Rydberg blockade on a 6×3 array, at detuning Δ = 6

18 atoms sit on a square grid of spacing 1:
  1  2  3
  4  5  6
  7  8  9
 10 11 12
 13 14 15
 16 17 18
A radius of 1.2 blockades 27 pairs. No such pair may be doubly excited. In units of half the Rabi frequency, H = −Σ σˣᵢ − Δk on the allowed configurations, where k counts excited atoms and Δ = 6. Bound the lowest energy E₀.

Bounds, including those on Hψ/ψ, ⟨k⟩ and the cliques' levels, are rounded outwards (lower ones down, upper ones up). Widths come from the printed bounds.

Keeping the blockade only inside the cliques {1,2}, {3,6}, {4,5}, {7,8}, {9,12}, {10,11}, {13,16}, {14,15}, {17,18} enlarges the space, which can only lower the energy. Each clique is then a superatom whose drive grows as √size, with lowest level −(6 + √(36 + 4×2))/2 > −6.317, so E₀ ≥ −9×6.317 = −56.853.

Off-diagonal elements are ≤ 0, so E₀ ≥ min Hψ/ψ for any ψ > 0 (Barta). The N(k) configurations with k excitations leave at most F(k) atoms free to be excited. Take ψ = 3.1ᵏ. Then Hψ/ψ (last column) is lowest for an excited set that leaves the most free:
k | N | such a set | its free atoms | F | −k/3.1 − 6k − 3.1F ≥
0 | 1 | {} | {1…18} | 18 | −55.8
1 | 18 | {1} | {3,5…18} | 15 | −52.83
2 | 126 | {1,3} | {5,7…18} | 13 | −52.95
3 | 442 | {1,3,5} | {7,9…18} | 11 | −53.07
4 | 840 | {1,3,5,7} | {9,11…18} | 9 | −53.2
5 | 880 | {1,3,5,7,9} | {11,13…18} | 7 | −53.32
6 | 504 | {1,3,5,7,9,11} | {13,15,16,17,18} | 5 | −53.44
7 | 158 | {1,3,5,7,9,11,13} | {15,17,18} | 3 | −53.56
8 | 28 | {1,3,5,7,9,11,13,15} | {17} | 1 | −53.69
9 | 2 | {1,3,5,7,9,11,13,15,17} | {} | 0 | −56.91
So this ψ gives E₀ ≥ −56.91. From above, ψ = 9.3ᵏ weights the rows by N×86.49ᵏ, mostly k = 8 (13.8%) and k = 9 (85.3%). The unrounded weights give ⟨k⟩ ≥ 8.842, so E₀ ≤ −(6 + 2/9.3)⟨k⟩ ≤ −54.95.

Now let ψ be any function of k. Barta gives E₀ ≥ −55.62 if every ratio r(k) = ψ(k+1)/ψ(k) has F(k)r(k) ≤ 55.62 − 6k − k/r(k−1). Rounding each down:
  r(0) = 55.62/18 → 3.09
  r(1) = (55.62 − 6 − 1/3.09)/15 → 3.286
  r(2) = (55.62 − 12 − 2/3.286)/13 → 3.308
  r(3) = (55.62 − 18 − 3/3.308)/11 → 3.337
  r(4) = (55.62 − 24 − 4/3.337)/9 → 3.38
  r(5) = (55.62 − 30 − 5/3.38)/7 → 3.448
  r(6) = (55.62 − 36 − 6/3.448)/5 → 3.575
  r(7) = (55.62 − 42 − 7/3.575)/3 → 3.887
  r(8) = (55.62 − 48 − 8/3.887)/1 → 5.561
and finally 55.62 − 54 − 9/5.561 ≈ 0.0016 ≥ 0. This is a tridiagonal eigenproblem with squared off-diagonals (k+1)F(k) = 18, 30, 39, 44, 45, 42, 35, 24, 9. Rayleigh's upper bound replaces F(k) by its mean (k+1)N(k+1)/N(k), giving 18, 2²×126/18 ≈ 28.0, 3²×442/126 ≈ 31.6, 4²×840/442 ≈ 30.4, 5²×880/840 ≈ 26.2, 6²×504/880 ≈ 20.6, 7²×158/504 ≈ 15.4, 8²×28/158 ≈ 11.3, 9²×2/28 ≈ 5.79.

Barta's and Rayleigh's bounds, each optimized separately, with parameters counted after symmetry and widths relative to the 1.4607 that driving provably gains below −54:
  ψ(k), from the two tridiagonal eigenvalues (9 parameters): [−55.6186, −54.9604], 45%
  a factor per excited atom (6 parameters): [−56.8497, −55.2030], 113%
  × a function of k (14 parameters): [−55.6186, −55.2250], 27%
  × a factor per free atom (20 parameters, 0.3 s): [−55.4690, −55.4514], 1.2%
  × pair factors at distance 2 in the blockade graph (31 parameters, 0.3 s): [−55.4639, −55.4524], 0.79%
  eigenvector (all 2999 configurations): [−55.4608, −55.4607]

Eigenvectors also give E₀ ≥ −53.2709 at Δ = 5.75 and −57.6551 at 6.25. By concavity in Δ, the ground state's ⟨k⟩ lies between 4(55.4607 − 53.2709) = 8.7592 and 4(57.6551 − 55.4607) = 8.7776. So a measurement finds one of the 2 maximum independent sets with probability ≥ ⟨k⟩ − 8 ≥ 0.7592 (numerically 0.79).